Branching on symmetry in a 2-RDM bound: 10 electrons in 8 orbitals of triplet thioketene with its C1–C2–S angle at 180°

Triplet thioketene (C₂H₂S, SMILES C=C=S, with its heavy atoms numbered from the left), with its C1–C2–S angle set to 180°. It lies in the xy plane. Bond lengths in Å: C1–C2 1.34; C2–S 1.63. We keep 10 electrons in 8 localized ROHF/6-31G* orbitals of the triplet, and freeze the other 20. Filled in the mean field: 1 = σ(C1–C2), 2 = s(S), 3 = πz(C1–C2–S), 4 = π(C2–S). Half filled: 5 = pz(C1) − pz(S), 6 = π*(C2–S). Empty: 7 = πz*(C1–C2), 8 = σ*(C1–C2).

H = Σ h_pq E_pq + ½ Σ (pq|rs)(E_pq E_rs − δ_qr E_ps), where E_pq = a_p†a_q + b_p†b_q, and a and b annihilate up and down electrons. Our bounds are for this finite model, defined by these rounded integrals, with h_pq = h_qp, (pq|rs) = (qp|rs) = (rs|pq) and all others zero. Repulsion integrals under 8 were replaced by their mean field. All energies are in millihartree.
h11 = −4167, h22 = −3618, h33 = −3387, h44 = −3369, h55 = −3173, h66 = −3340, h77 = −3100, h88 = −2862, h12 = 5, h16 = −1, h18 = 254, h28 = 8, h35 = 103, h37 = 314, h46 = −158, h57 = 161
(11|11) = 751, (11|22) = 198, (11|33) = 455, (11|44) = 253, (11|55) = 299, (11|66) = 464, (11|77) = 505, (11|88) = 690, (22|22) = 562, (22|33) = 255, (22|44) = 435, (22|55) = 390, (22|66) = 277, (22|77) = 229, (22|88) = 198, (33|33) = 391, (33|44) = 288, (33|55) = 309, (33|66) = 377, (33|77) = 416, (33|88) = 446, (44|44) = 438, (44|55) = 349, (44|66) = 325, (44|77) = 268, (44|88) = 253, (55|55) = 365, (55|66) = 293, (55|77) = 302, (55|88) = 298, (66|66) = 466, (66|77) = 401, (66|88) = 454, (77|77) = 478, (77|88) = 518, (88|88) = 689
(13|13) = 53, (15|15) = 18, (16|16) = 48, (17|17) = 27, (18|18) = 143, (23|23) = 15, (24|24) = 76, (25|25) = 71, (26|26) = 21, (27|27) = 10, (34|34) = 8, (35|35) = 87, (36|36) = 12, (37|37) = 102, (38|38) = 23, (45|45) = 17, (46|46) = 60, (57|57) = 59, (58|58) = 9, (67|67) = 14, (68|68) = 29, (78|78) = 43
(11|12) = 8, (11|18) = −12, (11|28) = 14, (11|35) = 118, (11|37) = −42, (11|46) = 94, (11|57) = 52, (22|18) = −25, (22|28) = −18, (22|35) = −109, (22|46) = −82, (22|57) = −85, (33|18) = −24, (33|35) = 41, (33|37) = −46, (33|46) = 50, (33|57) = 13, (44|18) = −38, (44|28) = −9, (44|35) = −75, (44|37) = −35, (44|46) = −40, (44|57) = −60, (55|35) = −47, (55|46) = −22, (55|57) = −32, (66|18) = −84, (66|35) = 23, (66|37) = −88, (66|46) = 74, (66|57) = −14, (77|18) = −14, (77|28) = 8, (77|35) = 76, (77|37) = −39, (77|46) = 67, (77|57) = 41, (88|28) = 14, (88|35) = 115, (88|37) = −30, (88|46) = 92, (88|57) = 61
(13|15) = 30, (13|17) = −10, (13|78) = 44, (14|16) = 13, (14|68) = −10, (15|78) = 25, (16|48) = −10, (16|68) = −33, (17|38) = 24, (17|58) = 13, (17|78) = −8, (18|35) = 26, (18|37) = 90, (18|46) = −23, (18|57) = 52, (23|25) = −32, (23|27) = 11, (24|26) = −38, (25|27) = −26, (28|35) = 9, (34|45) = −9, (35|37) = 16, (35|46) = 41, (35|57) = 60, (36|67) = −11, (37|46) = −32, (37|57) = 44, (38|58) = 13, (46|57) = 20, (48|68) = 9

We want a narrow window on the energy E of the lowest triplet. Does symmetry help more than further positivity conditions? The variational 2-RDM (two-electron reduced density matrix) lower bound, or bootstrap, is a semidefinite program. Its unknowns are the one- and two-body moments (expectation values), and it minimizes ⟨H⟩ under conditions that the true state meets. The moments that it finds, the minimizer, need not be those of any state. They can be taken real, and averaged over spin rotations and the changes of orbitals' signs that leave H unchanged. For an open shell, averaging over rotations makes the program smaller but the bound weaker. We start with the sum rules ⟨N⟩ = 10, ⟨E_pq N⟩ = 10⟨E_pq⟩ and ⟨S²⟩ = 2, and with ⟨O†O⟩ ≥ 0 for every O that removes two electrons (the P condition), adds two (Q) or moves one (G). Our plan from the start is to branch on a symmetry. In the first step we compare that with some cheap conditions, and then we set a target for the gap. At each later step we try further conditions, going on to larger ones, up to a limit, if none gains much. We shortlist them by their results, and from that list keep the cheapest that meets the target, or else the cheapest that gains at least nine tenths as much as the best.

For orbital 1, say, α1 = a1†a1, β1 = b1†b1, α1′ = 1 − α1, n1 = E11, m1 = 2 − n1, q1 = n1 − 1, S1 is its spin, and z1, s1 and d1 project on zero, single and double occupation. A configuration lists the number of electrons in each orbital. The upper bound comes from a trial state, here the lowest triplet eigenvector, at −20743.565. Its main configurations, with their weights rounded down, are 22221100 90.7%, 22121110 3.3%, 22112200 1.6%, 22021120 1.3%, 12121111 0.49%, 22220110 0.47%. Numbers are computed in floating point unless they are called proved. Proved bounds are rounded outwards. Unproved energies and gains can be off by 1 in their last digit, as we round them so that they add up. Working uses the printed numbers, an expectation value given without working uses the unrounded moments, and a 0 may be a small number rounded.

Step 1. P, Q and G give −20765.926, which leaves a gap of 22.361. We show a few of the moments, rounded, in units of 10⁻³. We mostly pick ones that differ a lot from the trial state's, or that a test below depends on.
moment | meaning | trial state | minimizer
m4 | holes in π(C2–S) | 23 | 104
q5 | excess electrons in orbital 5 | 15 | 155
q6 | excess electrons in π*(C2–S) | 23 | −61
s5 | orbital 5 singly occupied | 968 | 833
m4q6 | holes in π(C2–S) times excess electrons in π*(C2–S) | 23 | 56
E53 | an electron from πz(C1–C2–S) to orbital 5 | −98 | −127
E64 | an electron from π(C2–S) to π*(C2–S) | 46 | 115
Against the trial state, the minimizer changes the terms of H that move no electrons by +36.37. Among the others, it saves most on moving an electron from π(C2–S) to π*(C2–S) (−14.41), then an electron from πz(C1–C2–S) to orbital 5 (−6.81), then a pair from πz(C1–C2–S) to πz*(C1–C2) (−6.61).

To find the numbered tests, we scan thousands of simple inequalities at the minimizer, and pick a few that it breaks, favouring short ones with a large estimated gain.

(1) X = m4 − q6, or 3 less the electrons in π(C2–S) and π*(C2–S), takes integer values, so X² ≥ X.
⟨X⟩ = ⟨m4 − q6⟩ = 104 − (−61) = 165
⟨X²⟩ = ⟨1 + m4 + 2 z4 − s6 − 2 m4q6⟩ = 1000 + 104 + 2(2) − 927 − 2(56) = 69
⟨½X(X − 1)⟩ = ½(69) − ½(165) = −48, which is impossible. The trial state gives 0.2.

Erdahl's T1 condition is ⟨O†O + OO†⟩ ≥ 0 for any sum O of products of three annihilators. The three-body terms cancel. T2 is like T1, but for products of a creator followed by two annihilators. T2′ extends T2 by letting each of its two squares add its own single annihilators, on any of the same orbitals, to O. Braces limit O to some orbitals. Three sets in braces give the orbitals for each of O's three factors. We can ask that a few orbitals have a positive reduced density matrix, with only the electron numbers and spins that the other orbitals can complete. Its higher moments are new unknowns, shared with any other condition on those orbitals.
A condition's cost is its number of Lagrange multipliers: one for an equation or inequality, and r(r + 1)/2 for each spin block with r rows, which makes 6304 for P, Q and G. Its least eigenvalue is that of its matrix at the current minimizer, in the moments' units, with a row for each distinct product of operators. Its gain is the rise in the bound when we add it and solve again. A density matrix has a row for each allowed state. Higher moments are chosen to make the least eigenvalue as large as possible, even where kept conditions share them.
To search for good orbitals for a type of condition, we estimate the gains of many choices, solve with up to three of the most promising, and list the best. Other candidates may just take the orbitals of a numbered test. In all we solve with 10 conditions, and list 6.
condition | cost | least eigenvalue | gain
(1) alone | 1 | – | 2.728
(1) for every choice of orbitals | 28 | – | 2.728
T2 on {1,8}†{1,8}{4,6,7} | 378 | −6.5 | 2.547
T1 on {3,4,5,6,7} | 875 | −26 | 5.182
density matrix of {1,6,7,8} | 879 | −0.57 | 6.903
T2′ on {1,7,8}†{1,6,8}{6,7,8} | 1446 | −10 | 2.804

Now consider symmetry. Every term of H changes the number of electrons in {3,5,7} by an even amount, so an eigenstate can be taken to have a definite parity there, which is that of the number of singly occupied orbitals.
{3,5,7} is odd in the trial state, which requires four inequalities. The minimizer does worst on −1 + s3 + s5 + s7 ≥ 0, with ⟨−1 + s3 + s5 + s7⟩ = −1000 + 72 + 833 + 60 = −35, which shows that it mixes in the other parity.

We can add the density matrix of such a set with both parities, or branch: solve once with only its even states and once with only its odd ones, and take the lower of the two bounds.
orbitals | both parities | even | odd | gain
{3,5,7} | −20762.762 | −20739.737 | −20758.309 | 7.617
As planned, we branch on {3,5,7}, which gains more than the best of the conditions above, though we put a low cap on their cost. The density matrix with both parities already gives 3.164 of that gain. Adding all of T1 instead would gain 12.730 at a cost of 15792. The even branch is already above the trial state, so only the odd one needs more work, and its gap is 14.744. We set a target of 2. From now on, a density matrix keeps only the states that can occur in that branch.

Step 2.
moment | meaning | trial state | minimizer
d8 | σ*(C1–C2) doubly occupied | 3 | 8
S3·S6 | spin correlation of πz(C1–C2–S) and π*(C2–S) | 10 | 19
S5·S8 | spin correlation of orbital 5 and σ*(C1–C2) | 0 | 4
S6·S7 | spin correlation of π*(C2–S) and πz*(C1–C2) | 10 | 21
E71E83 | electrons from σ(C1–C2) to πz*(C1–C2) and from πz(C1–C2–S) to σ*(C1–C2) | 5 | −36

The negative eigenvalues of the whole T1 matrix, over spin orbitals, add up to −205 in those units, with most weight on products of the orbitals 367 (17%), 178 (8%), 158 (7%) and 167 (6%). Those of T2 add up to −1002, led by 7†67 (3%), 1†18 (3%), 3†36 (3%) and 7†18 (3%).

(2) W = S7·S8 − S5·S8 vanishes unless σ*(C1–C2) has an unpaired electron. If only orbital 7 has one too, W ≥ −¾, and if only 5 has, W ≥ −¼. If both have, W is 0 in the quartet and ±½√3 in the doublets. So, rounding down, W ≥ −⅞ s8.
⟨⅞ s8 + S7·S8 − S5·S8⟩ = ⅞(4) + (−6) − 4 = −6.5, which is impossible. The trial state gives 3.9.

(3) This tests the spins and occupations of σ(C1–C2), πz*(C1–C2) and σ*(C1–C2) with the T2 operators u = b8†a7a8 and v = b1†a1a7, writing (u,v) for ⟨u†v + vu†⟩.
(u,u) = ⟨α7α8β8′ + α7′α8′β8⟩ = ⟨β8 + α7α8 − α7β8 − α8β8⟩ = 10 + 4 − 8 − 8 = −2, which is already impossible
(v,v) = ⟨α1β1′α7 + α1′β1α7′⟩ = ⟨α1′ − α1′β1′ − α1′α7 + β1′α7⟩ = 10 − 8 − 5 + 7 = 4
(u,v) = ⟨a1†b8†b1a8⟩ = 2
For O = 2u − v, (O,O) = 4(−2) + 4 − 4(2) = −12, which is impossible. The trial state gives 4.7.

(4) The spin of πz*(C1–C2) can couple to σ*(C1–C2) only while that holds one electron, and S7·S8 is −¾ in a singlet and ¼ in a triplet. So S7·S8 ≥ −¾ s8.
⟨¾ s8 + S7·S8⟩ = ¾(4) + (−6) = −3, which is impossible. The trial state gives 3.1.

Doublet or quartet limits O to that spin.
We solve with 13 conditions, and list 9.
condition | cost | least eigenvalue | gain
(3) with any coefficients | 3 | −2.5 | 0.610
(4) for every choice of orbitals | 56 | – | 0.349
density matrices of {1,6,8}, {1,7,8} and {5,7,8} | 312 | −0.43 | 3.607
(3) for every choice of orbitals | 336 | – | 0.873
(2) for every choice of orbitals | 336 | – | 0.847
T2 on {1,6,8} | 423 | −5.7 | 1.922
density matrix of {1,6,7,8} | 864 | −0.29 | 5.153
T1 on {1,3,6,7,8} | 875 | −13 | 3.649
quartet T2 on {1,3,5,7,8} | 1275 | −5.2 | 3.373
We keep the density matrix of {1,6,7,8}, and the gap falls to 9.591.

Step 3. The unit is now 10⁻⁴.
moment | meaning | trial state | minimizer
z3 | πz(C1–C2–S) empty | 156 | 226
S3·S6 | spin correlation of πz(C1–C2–S) and π*(C2–S) | 100 | 188
S4·S6 | spin correlation of π(C2–S) and π*(C2–S) | 0 | −70
E63E56 | electrons from πz(C1–C2–S) to π*(C2–S) and from π*(C2–S) to orbital 5 | 188 | −104
E81E73 | electrons from σ(C1–C2) to σ*(C1–C2) and from πz(C1–C2–S) to πz*(C1–C2) | −1208 | −1337

The negative eigenvalues of T1 add up to −1408, led by 367 (16%), 567 (10%), 158 (7%) and 356 (5%). Those of T2 add up to −7211, led by 3†36 (4%), 6†37 (3%), 5†67 (3%) and 7†67 (2%).

(5) This tests the amplitude for moving an electron from πz(C1–C2–S) to orbital 5 with the T1 operators u = a3b6a7, v = b3a6a7, w = a5b6a7 and x = b5a6a7.
(u,u) = ⟨α3β6α7 + α3′β6′α7′⟩ = ⟨α3′ − α3′β6 − α3′α7 + β6α7⟩ = 54
(v,v) = ⟨β3α6α7 + β3′α6′α7′⟩ = ⟨β3′ − β3′α6 − β3′α7 + α6α7⟩ = 107
(w,w) = ⟨α5β6α7 + α5′β6′α7′⟩ = ⟨1 − α5 − β6 − α7 + α5β6 + α5α7 + β6α7⟩ = 1641
(x,x) = ⟨β5α6α7 + β5′α6′α7′⟩ = ⟨1 − β5 − α6 − α7 + β5α6 + β5α7 + α6α7⟩ = 1815
(u,v) = ⟨−a3†b6†b3a6⟩ = 126
(u,w) = ⟨−a5†a3 + a5†a3β6 + a5†a3α7⟩ = 79
(u,x) = ⟨−a6†b5†b6a3⟩ = 214
(v,w) = ⟨−a5†b6†b3a6⟩ = 214
(v,x) = ⟨−b5†b3 + b5†b3α6 + b5†b3α7⟩ = 44
(w,x) = ⟨−a5†b6†b5a6⟩ = 1461
For O = 3u − 3v + w − x, (O,O) = 9(54) + 9(107) + 1641 + 1815 − 18(126) + 6(79) − 6(214) − 6(214) + 6(44) − 2(1461) = −2115, which is impossible. The trial state gives 996.

(6) The spin of π*(C2–S) can couple to πz(C1–C2–S) only while that holds one electron. So S3·S6 ≤ ¼ s3.
⟨¼ s3 − S3·S6⟩ = ¼(581) − 188 ≈ −43, which is impossible. The trial state gives 63.

We solve with 18 conditions, and list 11.
condition | cost | least eigenvalue | gain
density matrix of {3,6} | 15 | −22 | 0.150
(6) for every choice of orbitals | 56 | – | 0.193
T1 on {3,5,6,7} | 220 | −157 | 0.849
density matrix of {3,5,6,7} | 240 | −16 | 2.013
density matrices of {1,2,8}, {1,5,8}, {3,5,6} and {3,6,7} | 416 | −17 | 1.236
T2 on {3,5,6} | 423 | −143 | 0.399
T1 on {1,3,6,7,8} | 875 | −75 | 0.659
quartet T2 on {1,3,5,7,8} | 1275 | −13 | 0.392
T1 on {1,3,4,5,6,7} | 2695 | −183 | 1.495
T2′ on {3,5,6,7} | 2928 | −275 | 1.241
T2′ on {3,4,5,6,7}†{3,5,6}{3,6,7} | 3705 | −278 | 2.426
The last addition has cut the gain of quartet T2 on {1,3,5,7,8} from 3.373 to 0.392. We keep T2′ on {3,4,5,6,7}†{3,5,6}{3,6,7}, and the gap falls to 7.165.

Step 4.
moment | meaning | trial state | minimizer
q5 | excess electrons in orbital 5 | 153 | 255
s5 | orbital 5 singly occupied | 9683 | 9563
m1n8 | holes in σ(C1–C2) times electrons in σ*(C1–C2) | 188 | 279
S5·S8 | spin correlation of orbital 5 and σ*(C1–C2) | 2 | 34
E71E83 | electrons from σ(C1–C2) to πz*(C1–C2) and from πz(C1–C2–S) to σ*(C1–C2) | 47 | −80
Against the trial state, the minimizer changes the terms of H that move no electrons by +11.40. Among the others, it saves most on moving two electrons from σ(C1–C2) and πz(C1–C2–S) to πz*(C1–C2) and σ*(C1–C2) (−2.32), then an electron from π(C2–S) to π*(C2–S) (−1.87), then a pair from σ(C1–C2) to σ*(C1–C2) (−1.76).

The negative eigenvalues of T1 add up to −572, led by 158 (19%), 138 (8%), 367 (7%) and 188 (6%). Those of T2 add up to −2936, led by 1†18 (4%), 8†18 (4%), 5†18 (3%) and 7†18 (3%).

(7) This tests the spins and occupations of σ(C1–C2), orbital 5 and σ*(C1–C2) with the T1 operators u = a1b5a8, v = a1a3b8, w = a1b3a8 and x = a1a5b8.
(u,u) = ⟨α1β5α8 + α1′β5′α8′⟩ = ⟨α1′ − α1′β5 − α1′α8 + β5α8⟩ = 91 − 66 − 79 + 36 = −18, which is already impossible
(v,v) = ⟨α1α3β8 + α1′α3′β8′⟩ = ⟨β8 + α1′α3′ − α1′β8 − α3′β8⟩ = 90 + 25 − 60 − 41 = 14
(w,w) = ⟨α1β3α8 + α1′β3′α8′⟩ = ⟨α8 + α1′β3′ − α1′α8 − β3′α8⟩ = 90 + 39 − 79 − 41 = 9
(x,x) = ⟨α1α5β8 + α1′α5′β8′⟩ = ⟨α1′ − α1′α5 − α1′β8 + α5β8⟩ = 91 − 46 − 60 + 36 = 21
(u,v) = ⟨−a8†b5†b8a3⟩ = 4
(u,w) = ⟨−b5†b3α1′ + b5†b3α8⟩ = −(−4) + (−11) = −7
(u,x) = ⟨−a5†b8†b5a8⟩ = 23
(v,w) = ⟨−a3†b8†b3a8⟩ = 15
(v,x) = ⟨−a5†a3α1′ + a5†a3β8⟩ = −7 + (−11) = −18
(w,x) = ⟨−a5†b8†b3a8⟩ = 4
For O = 2u − v + w − x, (O,O) = 4(−18) + 14 + 9 + 21 − 4(4) + 4(−7) − 4(23) − 2(15) + 2(−18) − 2(4) = −238, which is impossible. The trial state gives 59. Mixing in 238/297 ≈ 80% of the trial state would repair it, so alone it can close at most that much of the gap.

We solve with 14 conditions, and list 9.
condition | cost | least eigenvalue | gain
(7) alone | 1 | – | 0.172
T1 on {1,3,5,8} | 220 | −46 | 0.357
density matrix of {3,5,6,7} | 240 | −2.0 | 0.689
density matrix of {1,3,7,8} | 868 | −0.68 | 1.128
T1 on {1,3,5,7,8} | 875 | −49 | 1.346
quartet T2 on {1,2,4,6,8} | 1275 | −10 | 0.172
T2′ on {1,3,7,8} | 2928 | −25 | 0.420
T1 on {1,3,4,5,6,7,8} | 6958 | −49 | 2.063
T2′ on {1,3,5,7,8}†{1,3,5,7}{1,5,7,8} | 9150 | −50 | 1.814
We keep T1 on {1,3,4,5,6,7,8}, and the gap falls to 5.102.

Step 5.
moment | meaning | trial state | minimizer
q5 | excess electrons in orbital 5 | 153 | 212
z2 | s(S) empty | 3 | 10
m1m4 | holes in σ(C1–C2) times holes in π(C2–S) | 5 | 100
S2·S8 | spin correlation of s(S) and σ*(C1–C2) | −1 | −8
E71E83 | electrons from σ(C1–C2) to πz*(C1–C2) and from πz(C1–C2–S) to σ*(C1–C2) | 47 | −92

The negative eigenvalues of T1 add up to −94, led by 158 (22%), 278 (20%), 277 (14%) and 138 (6%). Those of T2 add up to −1347, led by 1†28 (4%), 5†37 (3%), 1†18 (3%) and 8†18 (3%).

(8) The spin of s(S) can't pair fully with π(C2–S) and σ*(C1–C2) at once. They have spin j ≤ 1, and its product with a spin ½ is at least −(j + 1)/2. So S2·(S4 + S8) ≥ −s2.
⟨s2 + S2·S4 + S2·S8⟩ = 2 + 0 + (−8) = −6, which is impossible. The trial state gives 0.2.

(9) W = S2·S8 − 2 S2·S6 vanishes unless s(S) has an unpaired electron. If only orbital 8 has one too, W ≥ −¾, and if only 6 has, W ≥ −½. If both have, W is −¼ in the quartet and ¼ ± ½√7 in the doublets. So, rounding down, W ≥ −(9/8) s2.
⟨(9/8) s2 + S2·S8 − 2 S2·S6⟩ = (9/8)(2) + (−8) − 2(5) = −15.75, which is impossible. The trial state gives 0.4.

We solve with 16 conditions, and list 12.
condition | cost | least eigenvalue | gain
(9) alone | 1 | – | 0.066
(8) alone | 1 | – | 0.049
density matrix of {2,6,8} | 104 | −0.51 | 0.097
(8) for every choice of orbitals | 168 | – | 0.049
density matrix of {2,3,5,8} | 868 | −0.21 | 0.300
quartet T2 on {2,3,5,7,8} | 1275 | −5.3 | 0.146
T2 on {2,3,5,8} | 2380 | −5.0 | 0.138
T1 on {1,2,3,5,7,8} | 2695 | −12 | 0.314
T2′ on {1,3,5,7,8}†{1,3,5,7}{1,5,7,8} | 9150 | −15 | 0.387
T2 on {3,4,5,6,7} | 9150 | −31 | 0.496
all of T1 | 15792 | −13 | 0.377
quartet T2 | 25200 | −11 | 0.468
We keep T2 on {3,4,5,6,7}, and the gap falls to 4.606.

Step 6.
moment | meaning | trial state | minimizer
z2 | s(S) empty | 3 | 9
m1m4 | holes in σ(C1–C2) times holes in π(C2–S) | 5 | 91
m4n8 | holes in π(C2–S) times electrons in σ*(C1–C2) | 5 | 72
S2·S6 | spin correlation of s(S) and π*(C2–S) | 0 | 5
E71E83 | electrons from σ(C1–C2) to πz*(C1–C2) and from πz(C1–C2–S) to σ*(C1–C2) | 47 | −101

The negative eigenvalues of T1 add up to −85, led by 278 (21%), 158 (20%), 277 (13%) and 288 (5%). Those of T2 add up to −1001, led by 1†28 (5%), 1†18 (4%), 8†18 (4%) and 2†28 (3%).

(10) The spin of π*(C2–S) can couple to s(S) only while that holds one electron. So S2·S6 ≤ ¼ s2.
⟨¼ s2 − S2·S6⟩ = ¼(2) − 5 = −4.5, which is impossible. The trial state gives 0.2.

condition | cost | least eigenvalue | gain
(10) alone | 1 | – | 0.046
density matrix of {2,6} | 15 | −2.1 | 0.046
T2 on {2,3,5,6,8} | 9150 | −6.1 | 0.141
all of T1 | 15792 | −11 | 0.363
quartet T2 | 25200 | −9.3 | 0.382
We keep all of T1, and the gap falls to 4.243.

We stop here, at our limit of six steps.

The bound falls short of the target. Without branching, the same additions and the density matrix of {3,5,7} with both parities would leave 5.697. For comparison, the odd branch would leave 6.359 with all of T1 at a cost of 15792, or 1.120 with all of T2′ at a cost of 164856.

For the member of the multiplet with Sz = S, which S₊ annihilates, instead of the average over rotations, P, Q and G alone would cost 18200 and leave an energy gap of 4.825.

For the conditions that we kept, the Lagrange multipliers write H as a constant plus terms with nonnegative expectation values (a sum-of-squares certificate, too long to print). Rounding them and the trial state, checking in exact arithmetic and rounding the result outwards proves that the even branch is at least −20739.738, and that −20747.809 ≤ E ≤ −20743.565.
Evaluating the certificate in the trial state shows where the remaining gap is, rounded so as to add up: 0.135 in P, 0.211 in Q, 1.351 in G, 0.202 in the density matrix of {3,5,7}, 0.308 in the density matrix of {1,6,7,8}, 0.025 in T2′ on {3,4,5,6,7}†{3,5,6}{3,6,7}, 0.574 in T2 on {3,4,5,6,7} and 1.437 in all of T1. The other condition has under 0.001.